# Completing a square for each off-diagonal term: one N–O π bond and one lone pair of nitrous acid

Nitrous acid (HNO₂, SMILES ON=O, with its heavy atoms numbered from the left). Bond lengths in Å: N–O3 1.19. We keep 4 electrons in 3 atom-centred combinations of RHF/def2-SVP orbitals, and freeze the other 20. They are 1 = sp(N), 2 = p(N), 3 = p(O3).

H = Σ h_pq E_pq + ½ Σ (pq|rs) (E_pq E_rs − δ_qr E_ps), where E_pq = a†_p↑ a_q↑ + a†_p↓ a_q↓. It is defined by these rounded integrals, in units of 10 millihartree, with h_pq = h_qp and (pq|rs) = (qp|rs) = (rs|pq). Any others are zero.
h11 = −238, h22 = −212, h33 = −182, h23 = −17
(11|11) = 81, (11|22) = 66, (11|33) = 34, (22|22) = 73, (22|33) = 39, (33|33) = 79
(12|12) = 9, (23|23) = 1
(11|23) = −1
(12|13) = −1

Proved bounds are rounded outwards, the gaps between them come from the printed numbers, and a number after “at most” is rounded up. Means, estimates and other approximate numbers below are rounded one at a time, so a list of them can miss its exact total in the last digit, and one that shows as zero may just be small. The bounds and gains that are used to compare choices come from unrounded coefficients, so a proof with rounded ones can differ from them. Choices that are combined are tuned again together, so their gains do not simply add.

The aim is to bound the lowest energy E with two up and two down electrons from below, by using the Cauchy–Schwarz inequality to trade every term that moves electrons for terms that only count them.

## A trial state

H is small enough to diagonalize numerically, so we use the ground state and its energy to choose a short trial state, allowing up to nine configurations and 30 determinants in all. For an upper bound, mix these configurations, where |2↑↓⟩ means a†_1↑ a†_1↓ a†_2↑ a†_3↓ acting on the vacuum, and so on:
φ1 = |2↑↓⟩ − |2↓↑⟩
φ2 = |202⟩
φ3 = |220⟩
φ4 = |022⟩
The determinant |2↑↓⟩ has the energy −2·238 − 212 − 182 + 81 + 2·66 + 2·34 + 39 − 9 = −559. By the Slater–Condon rules, the lower triangle of ⟨φi|H + 559|φj⟩ is
φ1: 2
φ2: −36, 15
φ3: −36, 1, 59
φ4: 2, 9, 0, 77
Take ψ = 50 φ1 + 47 φ2 + 21 φ3 − 5 φ4. Then ⟨ψ|H + 559|ψ⟩ = −181977 and ⟨ψ|ψ⟩ = 7675, so E ≤ −559 − 181977/7675 ≤ −582.71.

## The terms to pay for

Write a1 = a_1↑ and b1 = a_1↓, x1 = a1†a1 and y1 = b1†b1 for their occupations, x1′ = 1 − x1, and so on. Let D be the part of H that is diagonal in these occupations. The ground state can be taken even or odd under reversing all spins. Then a term and its mirror image have the same mean, so we add their coefficients, and we average over each determinant and its mirror image. Measured from −559, D has the values
|2↑↓⟩ 0, |202⟩ 15, |↑2↓⟩ 22, |↑↓2⟩ 35, |220⟩ 59, |022⟩ 77

The amplitude of a single hop can depend on the other occupations. Wherever the hop can act, we can rewrite it by using x + x′ = 1 and the fixed numbers of electrons: the x′ add up to 1 and the y′ add up to 1. We choose the form whose pieces will be cheapest, which usually means factors that are rarely 1 in ψ:
a3†a2: −34 − 2 y1 becomes −34 y1′ − 36 y2′ − 36 y3′

The rest of H is then Σ t (X + X†), with these terms.

| term | X | t | 2t ⟨X⟩ in ψ |
| --- | --- | --- | --- |
| 1 | a1†b2†b1a2 | 9 | 0.00 |
| 2 | a1†b3†b1a2 | −2 | 0.00 |
| 3 | a2†b2†b1a1 | 9 | −0.55 |
| 4 | a2†b3†b1a1 | −2 | −0.13 |
| 5 | a2†b3†b2a3 | 1 | 0.65 |
| 6 | a3†b3†b2a2 | 1 | 0.26 |
| 7 | y1′a3†a2 | −34 | 0.00 |
| 8 | y2′a3†a2 | −36 | −22.05 |
| 9 | y3′a3†a2 | −36 | −9.85 |

## Choosing how to factor each term

If X = ±A†B, and α and β are positive with αβ ≥ t², then
α A†A + β B†B + t (X + X†) = (αA ± tB)†(αA ± tB)/α + (β − t²/α) B†B ≥ 0.
So the term can be traded for −α A†A − β B†B, which is diagonal. In a state where these two have the means p and q, the best ratio is α/β = q/p, and the trade costs 2|t| √(pq). We want the factoring with the smallest pq, among those with at most two fermion operators in each factor. To estimate p and q, use ψ, adding 0.001 to the probability of every determinant, without normalizing again, so that none is free.

Term 3, a2†b2†b1a1:
(b2a2)†(b1a1): ⟨x2y2⟩ ≈ 0.0647 and ⟨x1y1⟩ ≈ 1.0007, which costs about 4.58
−(b1†a2)†(b2†a1): ⟨x2y1′⟩ ≈ 0.00526 and ⟨x1y2′⟩ ≈ 0.61555, which costs about 1.02
(a1†a2)†(b2†b1): ⟨x1′x2⟩ ≈ 0.0063 and ⟨y1y2′⟩ ≈ 0.6166, which costs about 1.12
(b1†b2)†(a2†a1): ⟨y1′y2⟩ ≈ 0.0063 and ⟨x1x2′⟩ ≈ 0.6166, which costs about 1.12
−(a1†b2)†(a2†b1): ⟨x1′y2⟩ ≈ 0.00526 and ⟨x2′y1⟩ ≈ 0.61555, which costs about 1.02
(a1†b1†)†(a2†b2†): ⟨x1′y1′⟩ ≈ 0.0043 and ⟨x2′y2′⟩ ≈ 0.2888, which costs about 0.63
Take (a1†b1†)†(a2†b2†).

Term 5, a2†b3†b2a3:
(b3a2)†(b2a3): ⟨x2y3⟩ ≈ 0.333 and ⟨x3y2⟩ ≈ 0.333, which costs about 0.67
−(b2†a2)†(b3†a3): ⟨x2y2′⟩ ≈ 0.328 and ⟨x3y3′⟩ ≈ 0.328, which costs about 0.66
(a3†a2)†(b3†b2): ⟨x2x3′⟩ ≈ 0.386 and ⟨y2y3′⟩ ≈ 0.386, which costs about 0.77
(b2†b3)†(a2†a3): ⟨y2′y3⟩ ≈ 0.617 and ⟨x2′x3⟩ ≈ 0.617, which costs about 1.23
−(a3†b3)†(a2†b2): ⟨x3′y3⟩ ≈ 0.328 and ⟨x2′y2⟩ ≈ 0.328, which costs about 0.66
(a3†b2†)†(a2†b3†): ⟨x3′y2′⟩ ≈ 0.327 and ⟨x2′y3′⟩ ≈ 0.327, which costs about 0.65
Take (a3†b2†)†(a2†b3†).

Term 7, y1′a3†a2:
(b1†a3)†(b1†a2): ⟨x3y1′⟩ ≈ 0.0053 and ⟨x2y1′⟩ ≈ 0.0053, which costs about 0.36
−(a2†b1†)†(a3†b1†): ⟨x2′y1′⟩ ≈ 0.001 and ⟨x3′y1′⟩ ≈ 0.001, which costs about 0.07
(y1′)†(a3†a2): ⟨y1′⟩ ≈ 0.00626 and ⟨x2x3′⟩ ≈ 0.38619, which costs about 3.34
(a2†a3)†(y1′): ⟨x2′x3⟩ ≈ 0.61655 and ⟨y1′⟩ ≈ 0.00626, which costs about 4.22
Take −(a2†b1†)†(a3†b1†).

Term 8, y2′a3†a2:
(b2†a3)†(b2†a2): ⟨x3y2′⟩ ≈ 0.2898 and ⟨x2y2′⟩ ≈ 0.3277, which costs about 22.19
−(a2†b2†)†(a3†b2†): ⟨x2′y2′⟩ ≈ 0.2888 and ⟨x3′y2′⟩ ≈ 0.3267, which costs about 22.12
(y2′)†(a3†a2): ⟨y2′⟩ ≈ 0.61655 and ⟨x2x3′⟩ ≈ 0.38619, which costs about 35.13
(a2†a3)†(y2′): ⟨x2′x3⟩ ≈ 0.61655 and ⟨y2′⟩ ≈ 0.61655, which costs about 44.39
Take −(a2†b2†)†(a3†b2†).

Term 9, y3′a3†a2:
(b3†a3)†(b3†a2): ⟨x3y3′⟩ ≈ 0.3277 and ⟨x2y3′⟩ ≈ 0.0595, which costs about 10.05
−(a2†b3†)†(a3†b3†): ⟨x2′y3′⟩ ≈ 0.3267 and ⟨x3′y3′⟩ ≈ 0.0585, which costs about 9.95
(y3′)†(a3†a2): ⟨y3′⟩ ≈ 0.3862 and ⟨x2x3′⟩ ≈ 0.3862, which costs about 27.81
(a2†a3)†(y3′): ⟨x2′x3⟩ ≈ 0.61655 and ⟨y3′⟩ ≈ 0.38619, which costs about 35.13
Take −(a2†b3†)†(a3†b3†).

## Balancing the squares

Factor the other terms by the same rule. The bound will be the lowest value of what is left of D, so no determinant may be lowered too far. Each proof is tuned with a small margin for rounding and a slight preference for small α and β, which can lower its bound a little. With the ratios that suit ψ, |220⟩ would be left at about −28.3. Shifting the ratios numerically, to make the lowest value as high as possible, gives these.

| term | t | X | α A†A | β B†B | slack in ψ |
| --- | --- | --- | --- | --- | --- |
| 1 | 9 | (a2†b1†)†(a1†b2†) | 9 x2′y1′ | 9 x1′y2′ | 0.00 |
| 2 | −2 | (a2†b1†)†(a1†b3†) | 2 x2′y1′ | 2 x1′y3′ | 0.00 |
| 3 | 9 | (a1†b1†)†(a2†b2†) | 82.4 x1′y1′ | 0.99 x2′y2′ | 0.00 |
| 4 | −2 | (a1†b1†)†(a2†b3†) | 19 x1′y1′ | 0.22 x2′y3′ | 0.00 |
| 5 | 1 | (a3†b2†)†(a2†b3†) | x3′y2′ | x2′y3′ | 1.30 |
| 6 | 1 | (a2†b2†)†(a3†b3†) | 0.48 x2′y2′ | 2.1 x3′y3′ | 0.52 |
| 7 | −34 | −(a2†b1†)†(a3†b1†) | 34 x2′y1′ | 34 x3′y1′ | 0.00 |
| 8 | −36 | −(a2†b2†)†(a3†b2†) | 39 x2′y2′ | 33.24 x3′y2′ | 0.01 |
| 9 | −36 | −(a2†b3†)†(a3†b3†) | 15.77 x2′y3′ | 82.2 x3′y3′ | 0.01 |

What is left of D is
|2↑↓⟩ −25.615, |202⟩ −25.47, |↑2↓⟩ 4, |↑↓2⟩ 8, |220⟩ −25.3, |022⟩ −24.4
Its lowest value gives E ≥ −559 − 25.615 = −584.615. That is at most 1.91 below the upper bound. The slacks in the table account for 1.84, and determinants that are left above the lowest for 0.06. Rounding accounts for the remaining 0.01.

## Looking for better squares

No ratios can do much better with these squares, because they can't rule out a mixture of determinants with about these probabilities, each including its mirror image, in which the terms lower the energy by as much as the squares allow:
|2↑↓⟩ 0.656, |202⟩ 0.278, |220⟩ 0.063, |022⟩ 0.0033
These are rounded, and any under 0.000001 are left out, so they may not add up to exactly 1.

A new square can help only if it rules that mixture out.
- Another factoring can help only if its pq is smaller for the mixture.
- Putting 1 = a†a + aa† between A† and B, for any spin orbital, gives factors with one more fermion operator, which lower fewer determinants.
- A square of two products lets its term lower the energy, whatever its sign in ψ. If the term doesn't really lower the energy, add a third product that cancels the other two on ψ. Its cross terms change other terms' coefficients.

For each term, we scan all the other factorings, and all the ways to insert 1 just once in its present factoring, to find which cost least for the mixture. We also scan the terms' factors for a third product that cancels well. The candidates are the most promising few of each kind, judged by their costs and by the terms' signs in ψ.

With the best unrounded ratios, the squares so far give about −584.54. Here are the candidates that the scan picks, with costs from the unrounded probabilities, and each with the rise from that when all the ratios are balanced again (computed, not proved).
1. Factor some of term 2 as −(b1†a1)†(b3†a2). Its cost for the mixture goes from 0.00 to 0.00. Rise: 0.00.
2. Factor some of term 5 as −(b2†a2)†(b3†a3). Its cost for the mixture goes from 0.66 to 0.66. Rise: 0.00.
3. Square a3†b2† + a2†b3† + 2.1 a2†b2† for term 5. That term's full cost for the mixture is 0.66, and it contributes 0.65 in ψ. Rise: 1.30.
4. Square a2†b2† + a3†b2† − 0.6 a1†b1† for term 8. That term's full cost for the mixture is 21.75, and it contributes −22.05 in ψ. Rise: 0.00.
5. Square a2†b3† + a3†b3† + 0.62 a2†b2† for term 9. That term's full cost for the mixture is 10.31, and it contributes −9.85 in ψ. Rise: 0.52.
We add them in turn, largest rise first, and keep up to four that each gain more than 0.03 plus 6% of the gap to the upper bound, both alone and on top of those already kept. If together they close less than 15% of that gap, we keep none.
Take candidates 3 and 5, for a bound of about −582.71.

We scan again, and try five candidates, but none raises the bound by as much as 0.01 (computed, not proved).

## The improved proof

With |A|² = A†A, subtract
4.9|a3†b2† + a2†b3† + 2.1 a2†b2†|², which takes 4.9 x3′y2′ + 4.9 x2′y3′ + 21.609 x2′y2′ from D
25|a2†b3† + a3†b3† + 0.62 a2†b2†|², which takes 25 x2′y3′ + 25 x3′y3′ + 9.61 x2′y2′ from D
That leaves t = −3.9 for term 5, t = −14.5 for term 6, t = 0.08 for term 8 and t = −11 for term 9.

| term | t | X | α A†A | β B†B | slack in ψ |
| --- | --- | --- | --- | --- | --- |
| 1 | 9 | (a2†b1†)†(a1†b2†) | 9 x2′y1′ | 9 x1′y2′ | 0.00 |
| 2 | −2 | (a2†b1†)†(a1†b3†) | 2 x2′y1′ | 2.01 x1′y3′ | 0.00 |
| 3 | 9 | (a1†b1†)†(a2†b2†) | 81.8 x1′y1′ | x2′y2′ | 0.00 |
| 4 | −2 | (a1†b1†)†(a2†b3†) | 18 x1′y1′ | 0.23 x2′y3′ | 0.00 |
| 5 | −3.9 | (a3†b2†)†(a2†b3†) | 3.9 x3′y2′ | 3.9 x2′y3′ | 0.00 |
| 6 | −14.5 | (a2†b2†)†(a3†b3†) | 6.51 x2′y2′ | 32.3 x3′y3′ | 0.00 |
| 7 | −34 | −(a2†b1†)†(a3†b1†) | 34 x2′y1′ | 34 x3′y1′ | 0.00 |
| 8 | 0.08 | −(a2†b2†)†(a3†b2†) | 0.08 x2′y2′ | 0.08 x3′y2′ | 0.10 |
| 9 | −11 | −(a2†b3†)†(a3†b3†) | 4.79 x2′y3′ | 25.3 x3′y3′ | 0.00 |

What is left of D is
|2↑↓⟩ −23.85, |202⟩ −23.809, |↑2↓⟩ 3.995, |↑↓2⟩ 8, |220⟩ −23.6, |022⟩ −22.8
Its lowest value gives E ≥ −559 − 23.85 = −582.85. That is at most 0.14 below the upper bound. The slacks in the table account for 0.10, the squares of three products for 0.00, and determinants that are left above the lowest for 0.03. Rounding accounts for the remaining 0.01.

## Result

So −582.85 ≤ E ≤ −582.71 is proved for this Hamiltonian. The window is 0.14 wide (about 1.4 millihartree), against the 23.71 by which the upper bound lies below the lowest determinant. Diagonalizing in floating point gives E ≈ −582.71, which isn't part of the proof.

# The same method for one O–H σ bond of hypofluorous acid

Hypofluorous acid (FHO, SMILES OF). Bond lengths in Å: O–H 0.97. We keep 2 electrons in 3 localized RHF/6-31G* orbitals, and freeze the other 16. Filled in the mean field: 1 = σ(O–H). Empty: 2 = σ*(O–H), 3 = outer σ(O–H). Outer orbitals lie beyond the valence shells. Only the repulsion integrals that round to at least 40 millihartree in size are kept, and the mean field of the others is included in h.

H = Σ h_pq E_pq + ½ Σ (pq|rs) (E_pq E_rs − δ_qr E_ps), where E_pq = a†_p↑ a_q↑ + a†_p↓ a_q↓. It is defined by these rounded integrals, in units of 5 millihartree, with h_pq = h_qp and (pq|rs) = (qp|rs) = (rs|pq). Any others are zero.
h11 = −386, h22 = −152, h33 = 18, h12 = −21, h23 = −11
(11|11) = 175, (11|22) = 142, (11|33) = 102, (22|22) = 133, (22|33) = 98, (33|33) = 81
(12|12) = 36, (13|13) = 12, (23|23) = 22
(11|12) = 21, (11|23) = −44, (22|23) = −33, (33|23) = −16
(12|13) = −18, (12|23) = −8

The aim is to bound the lowest energy E with one up and one down electron from below, by using the Cauchy–Schwarz inequality to trade every term that moves electrons for terms that only count them.

## A trial state

H is small enough to diagonalize numerically, so we use the ground state and its energy to choose a short trial state, allowing up to nine configurations and 30 determinants in all. For an upper bound, mix these configurations, where |0↑↓⟩ means a†_2↑ a†_3↓ acting on the vacuum, and so on:
φ1 = |200⟩
φ2 = |020⟩
φ3 = |0↑↓⟩ − |0↓↑⟩
φ4 = |002⟩
The determinant |200⟩ has the energy −2·386 + 175 = −597. By the Slater–Condon rules, the lower triangle of ⟨φi|H + 597|φj⟩ is
φ1: 0
φ2: 36, 426
φ3: −36, −88, 1166
φ4: 12, 22, −54, 714
Take ψ = 200 φ1 − 16 φ2 + 5 φ3 − 2 φ4. Then ⟨ψ|H + 597|ψ⟩ = −154370 and ⟨ψ|ψ⟩ = 40310, so E ≤ −597 − 154370/40310 ≤ −600.82.

## The terms to pay for

The ground state can be taken even or odd under reversing all spins. Then a term and its mirror image have the same mean, so we add their coefficients, and we average over each determinant and its mirror image. Measured from −597, D has the values
|200⟩ 0, |↑↓0⟩ 201, |↑0↓⟩ 331, |020⟩ 426, |0↑↓⟩ 561, |002⟩ 714

The amplitude of a single hop can depend on the other occupations. Wherever the hop can act, we can rewrite it by using x + x′ = 1 and the fixed numbers of electrons: the x add up to 1 and the y add up to 1. We choose the form whose pieces will be cheapest, which usually means factors that are rarely 1 in ψ:
a2†a1: −42 + 42 y1 becomes −42 y2 − 42 y3
a3†a1: 16 x2 becomes 0
a3†a2: −22 − 52 x1 − 88 y1 − 66 y2 − 32 y3 becomes −110 y1 − 88 y2 − 54 y3

The rest of H is then Σ t (X + X†), with these terms.

| term | X | t | 2t ⟨X⟩ in ψ |
| --- | --- | --- | --- |
| 1 | a1†b2†b1a2 | 36 | 0.00 |
| 2 | a1†b3†b1a2 | −36 | 0.00 |
| 3 | a1†b3†b2a2 | −16 | 0.00 |
| 4 | a1†b3†b1a3 | 12 | 0.00 |
| 5 | a2†b2†b1a1 | 36 | −5.72 |
| 6 | a2†b3†b1a1 | −36 | −1.79 |
| 7 | a2†b3†b2a1 | −16 | 0.00 |
| 8 | a2†b3†b2a3 | 22 | 0.03 |
| 9 | a3†b3†b1a1 | 12 | −0.24 |
| 10 | a3†b3†b2a2 | 22 | 0.03 |
| 11 | y2a2†a1 | −42 | 0.00 |
| 12 | y3a2†a1 | −42 | 0.00 |
| 13 | y1a3†a2 | −110 | 0.00 |
| 14 | y2a3†a2 | −88 | 0.35 |
| 15 | y3a3†a2 | −54 | 0.03 |

## Choosing how to factor each term

Term 5, a2†b2†b1a1:
(b2a2)†(b1a1): ⟨x2y2⟩ ≈ 0.00735 and ⟨x1y1⟩ ≈ 0.99331, which costs about 6.15
−(b1†a2)†(b2†a1): ⟨x2y1′⟩ ≈ 0.00897 and ⟨x1y2′⟩ ≈ 0.99431, which costs about 6.80
(a1†a2)†(b2†b1): ⟨x1′x2⟩ ≈ 0.00997 and ⟨y1y2′⟩ ≈ 0.99531, which costs about 7.17
(b1†b2)†(a2†a1): ⟨y1′y2⟩ ≈ 0.00997 and ⟨x1x2′⟩ ≈ 0.99531, which costs about 7.17
−(a1†b2)†(a2†b1): ⟨x1′y2⟩ ≈ 0.00897 and ⟨x2′y1⟩ ≈ 0.99431, which costs about 6.80
(a1†b1†)†(a2†b2†): ⟨x1′y1′⟩ ≈ 0.0117 and ⟨x2′y2′⟩ ≈ 0.9964, which costs about 7.77
Take (b2a2)†(b1a1).

Term 6, a2†b3†b1a1:
(b3a2)†(b1a1): ⟨x2y3⟩ ≈ 0.00162 and ⟨x1y1⟩ ≈ 0.99331, which costs about 2.89
−(b1†a2)†(b3†a1): ⟨x2y1′⟩ ≈ 0.00897 and ⟨x1y3′⟩ ≈ 0.99431, which costs about 6.80
(a1†a2)†(b3†b1): ⟨x1′x2⟩ ≈ 0.00997 and ⟨y1y3′⟩ ≈ 0.99531, which costs about 7.17
(b1†b3)†(a2†a1): ⟨y1′y3⟩ ≈ 0.00372 and ⟨x1x2′⟩ ≈ 0.99531, which costs about 4.38
−(a1†b3)†(a2†b1): ⟨x1′y3⟩ ≈ 0.00272 and ⟨x2′y1⟩ ≈ 0.99431, which costs about 3.74
(a1†b1†)†(a2†b3†): ⟨x1′y1′⟩ ≈ 0.01169 and ⟨x2′y3′⟩ ≈ 0.99693, which costs about 7.77
Take (b3a2)†(b1a1).

Term 13, y1a3†a2:
(b1a3)†(b1a2): ⟨x3y1⟩ ≈ 0.001 and ⟨x2y1⟩ ≈ 0.001, which costs about 0.22
−(a2†b1)†(a3†b1): ⟨x2′y1⟩ ≈ 0.9943 and ⟨x3′y1⟩ ≈ 0.9943, which costs about 218.75
(y1)†(a3†a2): ⟨y1⟩ ≈ 0.99531 and ⟨x2x3′⟩ ≈ 0.00997, which costs about 21.92
(a2†a3)†(y1): ⟨x2′x3⟩ ≈ 0.00372 and ⟨y1⟩ ≈ 0.99531, which costs about 13.39
Take (b1a3)†(b1a2).

Term 14, y2a3†a2:
(b2a3)†(b2a2): ⟨x3y2⟩ ≈ 0.0016 and ⟨x2y2⟩ ≈ 0.0074, which costs about 0.61
−(a2†b2)†(a3†b2): ⟨x2′y2⟩ ≈ 0.0026 and ⟨x3′y2⟩ ≈ 0.0084, which costs about 0.82
(y2)†(a3†a2): ⟨y2⟩ ≈ 0.00997 and ⟨x2x3′⟩ ≈ 0.00997, which costs about 1.75
(a2†a3)†(y2): ⟨x2′x3⟩ ≈ 0.0037 and ⟨y2⟩ ≈ 0.0100, which costs about 1.07
Take (b2a3)†(b2a2).

## Balancing the squares

Factor the other terms by the same rule. With the ratios that suit ψ, |020⟩ would be left at about −63.7. Shifting the ratios numerically, to make the lowest value as high as possible, gives these.

| term | t | X | α A†A | β B†B | slack in ψ |
| --- | --- | --- | --- | --- | --- |
| 1 | 36 | (b2a1)†(b1a2) | 36 x1y2 | 36 x2y1 | 0.00 |
| 2 | −36 | (b3a1)†(b1a2) | 65.1 x1y3 | 19.91 x2y1 | 0.00 |
| 3 | −16 | (b3a1)†(b2a2) | 152 x1y3 | 1.69 x2y2 | 0.01 |
| 4 | 12 | (b3a1)†(b1a3) | 12 x1y3 | 12 x3y1 | 0.00 |
| 5 | 36 | (b2a2)†(b1a1) | 375 x2y2 | 3.46 x1y1 | 0.10 |
| 6 | −36 | (b3a2)†(b1a1) | 842 x2y3 | 1.54 x1y1 | 0.26 |
| 7 | −16 | (b3a2)†(b2a1) | 6.83 x2y3 | 37.5 x1y2 | 0.00 |
| 8 | 22 | (b3a2)†(b2a3) | 22 x2y3 | 22 x3y2 | 0.05 |
| 9 | 12 | (b3a3)†(b1a1) | 524 x3y3 | 0.28 x1y1 | 0.09 |
| 10 | 22 | (b3a3)†(b2a2) | 92 x3y3 | 5.27 x2y2 | 0.08 |
| 11 | −42 | (b2a2)†(b2a1) | 7.99 x2y2 | 221 x1y2 | 0.05 |
| 12 | −42 | (b3a2)†(b3a1) | 9.92 x2y3 | 178 x1y3 | 0.01 |
| 13 | −110 | (b1a3)†(b1a2) | 198 x3y1 | 61.12 x2y1 | 0.00 |
| 14 | −88 | (b2a3)†(b2a2) | 197 x3y2 | 39.31 x2y2 | 0.72 |
| 15 | −54 | (b3a3)†(b3a2) | 100 x3y3 | 29.16 x2y3 | 0.05 |

What is left of D is
|200⟩ −5.28, |↑↓0⟩ −4.765, |↑0↓⟩ 22.45, |020⟩ −3.26, |0↑↓⟩ −3.455, |002⟩ −2
Its lowest value gives E ≥ −597 − 5.28 = −602.28. That is at most 1.46 below the upper bound. The slacks in the table account for 1.42, and determinants that are left above the lowest for 0.02. Rounding accounts for the remaining 0.02.

## Looking for better squares

No ratios can do much better with these squares, because they can't rule out a mixture of determinants with about these probabilities, each including its mirror image, in which the terms lower the energy by as much as the squares allow:
|200⟩ 0.986, |↑↓0⟩ 0.00062, |↑0↓⟩ 0.00016, |020⟩ 0.0090, |0↑↓⟩ 0.0036, |002⟩ 0.00051
These are rounded, and any under 0.000001 are left out, so they may not add up to exactly 1.

With the best unrounded ratios, the squares so far give about −602.24. Here are the candidates that the scan picks, with costs from the unrounded probabilities, and each with the rise from that when all the ratios are balanced again (computed, not proved).
1. Factor some of term 8 as −(b2†a2)†(b3†a3). Its cost for the mixture goes from 0.08 to 0.09. Rise: 0.00.
2. Factor some of term 10 as −(b2†a3)†(b3†a2). Its cost for the mixture goes from 0.09 to 0.10. Rise: 0.00.
3. Square b3a3 + b2a2 + 0.09 b1a1 for term 10. That term's full cost for the mixture is 0.09, and it contributes 0.03 in ψ. Rise: 0.15.
4. Square b2a3 − b2a2 − 0.11 b1a1 for term 14. That term's full cost for the mixture is 0.70, and it contributes 0.35 in ψ. Rise: 1.07.
5. Square b3a3 − b3a2 + 0.04 b1a1 for term 15. That term's full cost for the mixture is 0.10, and it contributes 0.03 in ψ. Rise: 0.16.
Take candidates 3 and 4, for a bound of about −601.04.

What can't be ruled out now is a mixture of determinants with about these probabilities, each including its mirror image, in which the terms lower the energy by as much as the squares allow:
|200⟩ 0.992, |↑↓0⟩ 0.00039, |↑0↓⟩ 0.000095, |020⟩ 0.0061, |0↑↓⟩ 0.0015, |002⟩ 0.00027
These are rounded, and any under 0.000001 are left out, so they may not add up to exactly 1.

With the best unrounded ratios, the squares so far give about −601.04. Here are the candidates that the scan picks, with costs from the unrounded probabilities, and each with the rise from that when all the ratios are balanced again (computed, not proved).
1. Factor some of term 8 as −(b2†a2)†(b3†a3). Its cost for the mixture goes from 0.03 to 0.04. Rise: 0.00.
2. Square b3a2 + b2a3 − 0.05 b1a1 for term 8. That term's full cost for the mixture is 0.03, and it contributes 0.03 in ψ. Rise: 0.06.
3. Factor some of term 10 as −(b2†a3)†(b3†a2). Its cost for the mixture goes from 0.06 to 0.06. Rise: 0.00.
4. Square b3a2 − b3a1 + 0.31 b2a2 for term 12. That term's full cost for the mixture is 0.02, and it contributes 0.00 in ψ. Rise: 0.02.
5. Square b3a3 − b3a2 + 0.04 b1a1 for term 15. That term's full cost for the mixture is 0.05, and it contributes 0.03 in ψ. Rise: 0.08.
Take candidates 2 and 5, for a bound of about −600.91.

We allow only two rounds, so we stop here.

## The improved proof

With |A|² = A†A, subtract
107.1|b2a3 − b2a2 − 0.11 b1a1|², which takes 107.1 x3y2 + 107.1 x2y2 + 1.29591 x1y1 from D
90.6|b3a3 + b2a2 + 0.09 b1a1|², which takes 90.6 x3y3 + 90.6 x2y2 + 0.73386 x1y1 from D
96.1|b3a3 − b3a2 + 0.04 b1a1|², which takes 96.1 x3y3 + 96.1 x2y3 + 0.15376 x1y1 from D
200.4|b3a2 + b2a3 − 0.05 b1a1|², which takes 200.4 x2y3 + 200.4 x3y2 + 0.501 x1y1 from D
That leaves t = 16.065 for term 5, t = −0.335 for term 6, t = −178.4 for term 8, t = 0.002 for term 9, t = −68.6 for term 10, t = 19.1 for term 14 and t = 42.1 for term 15.

| term | t | X | α A†A | β B†B | slack in ψ |
| --- | --- | --- | --- | --- | --- |
| 1 | 36 | (b2a1)†(b1a2) | 36 x1y2 | 36 x2y1 | 0.00 |
| 2 | −36 | (b3a1)†(b1a2) | 53.5 x1y3 | 24.23 x2y1 | 0.00 |
| 3 | −16 | (b3a1)†(b2a2) | 124 x1y3 | 2.07 x2y2 | 0.01 |
| 4 | 12 | (b3a1)†(b1a3) | 12 x1y3 | 12 x3y1 | 0.00 |
| 5 | 16.065 | (b2a2)†(b1a1) | 206 x2y2 | 1.26 x1y1 | 0.01 |
| 6 | −0.335 | (b3a2)†(b1a1) | 18 x2y3 | 0.01 x1y1 | 0.00 |
| 7 | −16 | (b3a2)†(b2a1) | 13.34 x2y3 | 19.2 x1y2 | 0.01 |
| 8 | −178.4 | (b3a2)†(b2a3) | 178.4 x2y3 | 178.4 x3y2 | 0.00 |
| 9 | 0.002 | (b3a3)†(b1a1) | 0.17 x3y3 | 0.01 x1y1 | 0.01 |
| 10 | −68.6 | (b3a3)†(b2a2) | 463 x3y3 | 10.17 x2y2 | 0.00 |
| 11 | −42 | (b2a2)†(b2a1) | 8.06 x2y2 | 219 x1y2 | 0.05 |
| 12 | −42 | (b3a2)†(b3a1) | 23.56 x2y3 | 74.9 x1y3 | 0.01 |
| 13 | −110 | (b1a3)†(b1a2) | 163 x3y1 | 74.24 x2y1 | 0.00 |
| 14 | 19.1 | (b2a3)†(b2a2) | 83 x3y2 | 4.4 x2y2 | 0.00 |
| 15 | 42.1 | (b3a3)†(b3a2) | 65.4 x3y3 | 27.11 x2y3 | 0.00 |

What is left of D is
|200⟩ −3.96453, |↑↓0⟩ −3.335, |↑0↓⟩ 111.3, |020⟩ −2.4, |0↑↓⟩ −1.905, |002⟩ −1.27
Its lowest value gives E ≥ −597 − 3.96453 = −600.96453. That is at most 0.15 below the upper bound. The slacks in the table account for 0.10, the squares of three products for 0.01, and determinants that are left above the lowest for 0.01. Rounding accounts for the remaining 0.03.

## Result

So, rounding outwards, −600.97 ≤ E ≤ −600.82 is proved for this Hamiltonian. The window is 0.15 wide (about 0.75 millihartree), against the 3.82 by which the upper bound lies below the lowest determinant. Diagonalizing in floating point gives E ≈ −600.86, which isn't part of the proof.